Stability against breakup of α α p̄ p̄ μ⁻

Five point charges move in continuous three-dimensional space, with H = Σ pᵢ²/2mᵢ + Σᵢ<ⱼ qᵢqⱼ/rᵢⱼ and ħ = 1. Particles 1 to 5 are α, α, p̄, p̄, μ⁻, with charges +2, +2, −1, −1, −1 and masses 35.28, 35.28, 8.88, 8.88, 1 in muon masses, so that energies are in muonic hartree. Only Coulomb forces act, and nothing decays. E is the bottom of the spectrum, at zero total momentum, with identical particles symmetric in space. Labels such as 13 name groups of particles. Is there a bound state, and by how much?

All bounds are rounded outwards (lower ones down, upper ones up), with T and the required −V rounded up. Percentages come from the printed numbers and, except the first trial function's, are rounded down.

By the HVZ theorem the continuum starts at the lowest breakup into two fragments. A trial energy proves binding only against lower bounds on those. A fragment with no attraction counts as 0, and a pair with attraction −g/r and ν = 1/mᵢ + 1/mⱼ has −g²/(2ν). Triples are bounded below by a verified local energy (Barta) or by their pairs, and quadruples by a splitting into triples. Upper bounds come from Gaussians or from their own breakups. Rounded outwards:
13 (α p̄), 14, 23, 24: g = 2, ν = 1/35.28 + 1/8.88, energy [−14.1887, −14.1886]
15 (α μ⁻), 25: g = 2, ν = 1/35.28 + 1, energy [−1.9449, −1.9448]
123 (α α p̄), 124: [−14.2092, −14.1886], not shown to be below its pair 13
125 (α α μ⁻): [−1.9476, −1.9448], not shown to be below its pair 15
134 (α p̄ p̄), 234: [−20.5431, −20.5040], at least 44% below its pair 13
135 (α p̄ μ⁻), 145, 235, 245: [−14.7128, −14.6860], at least 3.5% below its pair 13
1234 (α α p̄ p̄): [−28.5192, −28.3773]
1235 (α α p̄ μ⁻), 1245: [−16.7375, −16.1335]
1345 (α p̄ p̄ μ⁻), 2345: [−20.7527, −20.5040]

The breakups, up to symmetry, are:
fragments | their charges | energy
135 + 24 | 0, +1 | [−28.9015, −28.8746]
1234 + 5 | +2, −1 | [−28.5192, −28.3773]
134 + 25 | 0, +1 | [−22.4880, −22.4488]
1345 + 2 | −1, +2 | [−20.7527, −20.5040]
1235 + 4 | +2, −1 | [−16.7375, −16.1335]
123 + 45 | +3, −2 | [−14.2092, −14.1886]
125 + 34 | +3, −2 | [−1.9476, −1.9448]
345 + 12 | −3, +4 | 0
The lowest is 135 + 24.

A first trial function is exp(−Σ aᵢⱼrᵢⱼ²), with a₁₃ = a₁₄ = a₂₃ = a₂₄ = 16, a₁₅ = a₂₅ = 0.50 and the rest zero. Its kinetic energy is (3/2)Σaν ≈ (3/2)(4 × 16 × 0.1410 + 2 × 0.50 × 1.028) ≈ 15.08. Each ⟨1/r⟩ is √(8/(πΩ)), where Ω is the pair's resistance in a network of conductances aᵢⱼ: Ω₁₂ = 0.06154, Ω₁₃ = Ω₁₄ = Ω₂₃ = Ω₂₄ = 0.04663, Ω₁₅ = Ω₂₅ = 1.015, Ω₃₄ = 0.06250, Ω₃₅ = Ω₄₅ = 1.031. The potential energy is 4 × 6.433 − 8 × 7.390 − 4 × 1.584 + 6.383 + 2 × 1.572 ≈ −30.20. The total, about −15.12, is 48% short of −28.9015.

Sums of such Gaussians, symmetrized and with every aᵢⱼ locally optimized as a random search adds terms, under a growing cap on their widths, give in ball arithmetic the upper bounds U. Margins are relative, and rounded down.
Gaussians | U | margin below −28.9015 | below −28.8746 (no proof) | seconds
1 | −26.04 | −9.91% | −9.82% | 0.06
4 | −28.60 | −1.05% | −0.952% | 0.2
12 | −28.82 | −0.282% | −0.190% | 0.7
35 | −28.9271 | 0.0885% | 0.181% | 2.1
100 | −28.9462 | 0.154% | 0.247% | 6.3
300 | −28.9485 | 0.162% | 0.255% | 35

U first passes −28.9015 with 35 Gaussians. The system is bound, by at least 0.0470. A separate splitting of H into triples gives E ≥ −33.070, so the binding energy is at most 4.20.

In the last trial state (⟨1/r⟩ is rounded so as to raise the energy, and ⟨r⟩ is uncertified):
pairs | qᵢqⱼ | ⟨1/r⟩ | ⟨r⟩ | ⟨r⟩ of the pair alone
12 | +4 | 0.44458 | 2.43 | –
13, 14, 23, 24 | −2 | 7.3137 | 1.27 | 0.106
15, 25 | −2 | 0.79772 | 1.89 | 0.771
34 | +1 | 0.44461 | 2.43 | –
35, 45 | +1 | 0.79046 | 1.89 | –
Its potential energy is thus V ≤ −57.896, and its kinetic energy is found to be T ≤ 100.99/m₁ + 100.99/m₂ + 100.60/m₃ + 100.60/m₄ + 0.56692/m₅. For other masses the same state, best dilated, gives E ≤ −V²/(4T). That proves binding if it's below each breakup whose fragments don't have opposite charges, since a 1/r tail binds any that do. For a fragment of three or more, lighter particles keep the lower bound, and ones f times as heavy at worst multiply it by f. For example:
change | T | E ≤ | those breakups ≥ | verdict
m₁ × 0.97 | 29.039 | −28.857 | −28.902 (135 + 24) | undecided
m₁ × 1.03 | 28.867 | −29.029 | −29.343 (135 + 24) | undecided
m₃ × 0.97 | 29.301 | −28.599 | −28.902 (135 + 24) | undecided
m₃ × 1.03 | 28.620 | −29.279 | −29.343 (135 + 24) | undecided
m₅ × 0.97 | 28.968 | −28.928 | −28.902 (13 + 245) | bound
m₅ × 1.03 | 28.934 | −28.962 | −29.343 (13 + 245) | undecided
m₁ and m₂ × 0.97 | 29.127 | −28.770 | −28.814 (13 + 245) | undecided
m₁ and m₂ × 1.03 | 28.783 | −29.113 | −29.427 (13 + 245) | undecided
m₃ and m₄ × 0.97 | 29.651 | −28.261 | −28.560 (13 + 245) | undecided
m₃ and m₄ × 1.03 | 28.290 | −29.621 | −29.681 (13 + 245) | undecided
At the original masses it's enough that −V ≥ 57.852 > √(4 × 28.950 × 28.9015). The repulsions add up to at most 3.804 and can only raise thresholds, so they could all be 1.1% stronger.